Inner projections for two particles on a sphere, with softened dipolar repulsion

Two spin-½ fermions on the surface of a sphere in ℝ³ have H = −½(∇₁² + ∇₂²) + V, with V = 3/(1 + r³) along the chord r, for unit radius. E is the lowest level of symmetry ³Dᵉ, whose states are functions of r times x₁y₁ − x₂y₂.

Bounds are rounded outwards (lower ones down, upper ones up). Gaps come from the printed numbers.

Write the state as f(r) times the free state with orbital momenta 0 and 2. On f, H = 3 + K + V, and means ⟨…⟩ have the weight r³(4 − r²) on [0, 2]. Here Krᵏ = ¼k(k + 6) rᵏ − k(k + 2) rᵏ⁻², so Kr² = −8 + 4r² and Kr³ = −15r + (27/4)r³. Its levels are 0, 4, 10, … ⟨Krᵏ⟩ = 0 and ⟨r⟩ = 48/35 give ⟨r²⟩ = 2, ⟨r³⟩ = 64/21, ⟨r⁴⟩ = 24/5, ⟨r⁵⟩ = 256/33, ⟨r⁶⟩ = 64/5, ⟨r⁷⟩ = 3072/143, ⟨r⁸⟩ = 256/7 and ⟨r⁹⟩ = 4096/65.

Schwarz's inequality gives V ≥ |g⟩⟨g|/⟨g²/V⟩ for any g. Choosing g = (K − ε)f makes this weaker repulsion solvable: it lifts as many of K's levels above ε as the quadratic form G = ⟨fg⟩ + ⟨g²/V⟩ has negative directions. Try f = 1, with Kf = 0 and 1/V = (1 + r³)/3:
⟨(1 + r³)f²⟩ = ⟨1 + r³⟩ = 1 + 64/21 = 85/21.
So G = (85/63)ε² − ε, negative from 0 to 0.741. Hence E − 3 ≥ 0.741.

At ε = 0.898, one level must be lifted:
f = 1 + 0.35r² − 0.076r³
g = −3.698 + 1.14r + 1.0857r² − 0.444752r³
⟨fg⟩ ≈ ⟨−3.698 + 1.14r − 0.2086r² + 0.235296r³ + 0.293355r⁴ − 0.2381764r⁵ + 0.03380115r⁶⟩ ≈ −1.84159
⟨g²/V⟩ ≈ ⟨4.558401 − 2.81048r − 2.243412r² + 6.479995r³ − 2.755577r⁴ − 2.565324r⁵ + 1.987529r⁶ + 0.05490331r⁷ − 0.3219115r⁸ + 0.06593478r⁹⟩ ≈ 1.84027.
G ≈ −0.00132 < 0, so E − 3 ≥ 0.898. Bazley's projection on 1, 2, 4, 8 and 16 of K's eigenfunctions gives 0.741, 0.884, 0.898810, 0.89884147 and 0.898842365.

Building f from the first n of 1, r², r³, …, with Rayleigh–Ritz in the same, encloses E − 3. Gaps are relative to V's shift of this level, about 0.899.
n | lower | upper | gap | time
2 | 0.884 | 0.901 | 1.9% | 10 ms
3 | 0.89865 | 0.89886 | 0.023% | 10 ms
4 | 0.89867 | 0.89886 | 0.021% | 10 ms
6 | 0.8988404 | 0.8988425 | 0.00023% | 30 ms
8 | 0.898842312 | 0.898842367 | 6.1×10⁻⁶% | 40 ms
So, with Bazley's lower bound, 3.898842365 ≤ E ≤ 3.898842367.